How much charge puts MgH¹²⁺'s 2pπ level at −200/9?

An electron in ℝ³ has H = −½Δ − λ(12/r_A + 1/r_B) in atomic units, with A and B fixed 0.15 apart. 2pπ is the lowest level with axial angular momentum 1. We enclose the coupling λ at which its energy is −200/9.

Bounds are rounded outwards (lower ones down, upper ones up), and the denominator ⟨P·WP⟩ is rounded down. Gaps come from the printed bounds.

Put ξ = (r_A+r_B)/0.15, η = (r_B−r_A)/0.15 and ψ = (x+iy)e^(−0.5ξ)P(ξ,η), with AB along z. Times 2r_Ar_B, the equation becomes LP = λWP, with W = 1.95ξ + 1.65η ≥ 0.3 and
LP = −(ξ²−1)(P_ξξ − P_ξ) − 4ξ(P_ξ − 0.5P) − (1−η²)(P_ηη − 0.25P) + 4ηP_η.
L is symmetric for the weight [(ξ²−1)(1−η²)]e^(−ξ), under which ξ and η are independent, with ⟨ξ⟩ = 7/2, ⟨ξ²⟩ = 15, ⟨η²⟩ = 1/5, ⟨η⁴⟩ = 3/35, ⟨η⁶⟩ = 1/21, ⟨η⁸⟩ = 1/33 and ⟨η¹⁰⟩ = 3/143.

λ is the lowest eigenvalue of this problem, and Temple's bound needs a floor ρ under the second. The values of 1/λ are the eigenvalues of the attraction relative to −½Δ + 200/9. For one charge Z they are (3/20)Z times 1/2 (once), 1/3, 1/4, …, from hydrogen's levels at m = 1. By Weyl's inequality, the sum's second is at most A's second plus B's first. So 1/λ₂ ≤ (9/5)(1/3) + (3/20)(1/2), and ρ = 40/27 will do. Adding the two top ones already gives λ ≥ 40/39.

L acts as
L(1) = 0.25 + 2ξ − 0.25η²,
L(η) = 4.25η + 2ξη − 0.25η³,
L(η²) = −2 + 10.25η² + 2ξη² − 0.25η⁴,
L(η³) = −6η + 18.25η³ + 2ξη³ − 0.25η⁵,
so P = 49 + 21η + 5η² + η³ has LP = 2.25 + 98ξ + 83.25η + 42ξη + 39η² + 10ξη² + 13η³ + 2ξη³ − 1.25η⁴ − 0.25η⁵ and WP = 95.55ξ + 80.85η + 40.95ξη + 34.65η² + 9.75ξη² + 8.25η³ + 1.95ξη³ + 1.65η⁴.
Then ⟨P·LP⟩/⟨P·WP⟩ ≈ 19037.347/18420.645, the mean, is between 1.033478 and 1.033479, so λ ≤ 1.033479. The residual f = LP − 1.03WP is
2.25 − 0.4165ξ − 0.0255η − 0.1785ξη + 3.3105η² − 0.0425ξη² + 4.5025η³ − 0.0085ξη³ − 2.9495η⁴ − 0.25η⁵.
Averaged over η, f² is about 8.057 − 2.401ξ + 0.1873ξ², and its exact coefficients give ⟨f²⟩ ≤ 2.47. The variance is at most ⟨f²/W⟩/⟨P·WP⟩, and W ≥ 0.3 puts that under 2.47/(0.3×18420.645) ≤ 0.000447. Temple's bound, mean − variance/(ρ − mean), is λ ≥ 1.033478 − 0.000447/(40/27 − 1.033479) ≥ 1.03248.

Goerisch's device recovers what W ≥ 0.3 wastes: for any polynomial w, ⟨f²/W⟩ ≤ 2⟨fw⟩ − ⟨Ww²⟩ + ⟨(f−Ww)²⟩/0.3. From 8.24 at w = 0, the best w of degrees (0,1) in ξ and η gives 5.62 (λ ≥ 1.032796), (1,2) gives 2.25 (λ ≥ 1.033205), (1,4) gives 1.69 (λ ≥ 1.033273), (2,6) gives 0.906 (λ ≥ 1.033368) and (4,8) gives 0.578 (λ ≥ 1.033407).

At w = 0, dropping any term but the 49 from 49 + 21η + 5η² + η³ leaves [0.32, 1.06] without 21η, [0.984, 1.035] without 5η² and [1.0316, 1.0335] without η³.

Lehmann's method maximizes Temple's bound over all P of given degrees in ξ and η, still with ρ = 40/27. The small w has the same degrees as P, and the large w, which the gap refers to, one more in ξ and two more in η. Each row raises whichever degree turns out to help more.
degrees | λ ≥ (small w) | λ ≥ (large w) | λ ≤ | gap/λ | time
(0,0) | 0.363 | 0.971 | 1.055 | 8.1% | 1 ms
(0,1) | 1.0015 | 1.0299 | 1.0341 | 0.41% | 1 ms
(0,2) | 1.03222 | 1.03323 | 1.03349 | 0.025% | 3 ms
(1,2) | 1.03305 | 1.03336 | 1.03347 | 0.011% | 7 ms
(1,3) | 1.033326 | 1.033411 | 1.033460 | 0.0047% | 10 ms
(2,3) | 1.033413 | 1.033440 | 1.033458 | 0.0017% | 20 ms
(3,3) | 1.0334395 | 1.0334506 | 1.0334573 | 0.00065% | 40 ms
(4,3) | 1.0334482 | 1.0334542 | 1.0334572 | 0.00029% | 70 ms
(5,3) | 1.0334514 | 1.0334556 | 1.0334572 | 0.00015% | 0.1 s

By scaling, charges 12 and 1 at the distance 0.15λ have the energy (−200/9)/λ². By the virial theorem, distance times energy falls as they part, so MgH¹²⁺ at 0.15 has 2pπ above (−200/9)/1.033455 ≥ −21.51.